Proving the ground-state spin of a seven-site cluster with 12 bonds as a site energy varies

The seven sites have one orbital each, and the 12 bonds are 1–2–…–7, 1–7, 2–5, 2–7, 3–5, 3–6 and 4–7. The Hamiltonian is H = −t Σ hᵢⱼ + U Σ nᵢ↑nᵢ↓, where hᵢⱼ = Σσ (c†ᵢσ cⱼσ + h.c.) hops along a bond. Here t = 1 and U = 8, so energies are in units of t.

Let H(λ) be this Hamiltonian with the energy of site 2 raised by λ. E(S) is the finite model's lowest energy with six electrons and total spin S. Which spin is lowest at each point of 3 ≤ λ ≤ 6?

Lower bounds are rounded down, intervals where the spin is proved are rounded inwards, and those that contain a crossing outwards. Percentages come from the printed intervals.

Values on a grid prove nothing in between, but each E is a minimum of functions linear in λ, and so is concave. It therefore lies above the chord through any two lower bounds, between their points, and below the straight line ⟨H(λ)⟩ of any one trial state, whose slope is that state's occupation of the shifted sites. The lower bounds below come from verified Cholesky factorizations (the numbers of multiplets are 490 for S = 0 and 588 for S = 1; 0.9 s in all), and the lines from the lowest state at each point, rounded upwards.

λ | E(0) ≥ | line above E(0) | E(1) ≥ | line above E(1) | other spins ≥
3 | −3.3696 | −4.4754 + 0.3687λ | −3.4601 | −4.6202 + 0.3868λ | −2.5219
4 | −3.0803 | −3.7788 + 0.1747λ | −3.1382 | −4.1988 + 0.2652λ | −2.2737
4.7 | −2.9708 | −3.6284 + 0.14λ | −2.9742 | −3.9439 + 0.2064λ | −2.1518
5 | −2.9307 | −3.5699 + 0.1279λ | −2.9154 | −3.8467 + 0.1863λ | −2.1087
6 | −2.8194 | −3.3993 + 0.0967λ | −2.7561 | −3.5709 + 0.1359λ | −1.9935

The lines above E(0) from λ = 5 and 6 meet at λ ≈ 5.46795, at a height of −2.8705. The nearest rival chord, under E(1), is at −2.8409 there and clears both ends too, so S = 0 on that whole interval. Between λ = 4.7 and 5, the chord under E(0) minus the line −3.9439 + 0.2064λ above E(1) goes from 0.00302 to −0.0188, which gives S = 1 from 4.7 up to 4.74. Between λ = 5 and 4.7, the chord under E(1) minus the line −3.5699 + 0.1279λ above E(0) goes from 0.0150 to −0.00543, which gives S = 0 from 5 down to 4.780. The points were chosen one at a time, each near the middle of a long stretch that was still open. Using every interval's chords and the lines from its two ends, they decide this much:

point added | proved | share of the range left open
3 and 6 | S = 1 on (3, 3.44); S = 0 on (5.55, 6) | 70%
4 | S = 1 on (3, 4.42); S = 0 on (5.34, 6) | 31%
5 | S = 1 on (3, 4.57); S = 0 on (4.85, 6) | 9.3%
4.7 | S = 1 on (3, 4.74); S = 0 on (4.77, 6) | 1.0%

The triplet and the singlet cross somewhere in 4.74 ≤ λ ≤ 4.77. At λ = 4.7 their lines' slopes are 0.2064 and 0.14, so raising λ favours the singlet.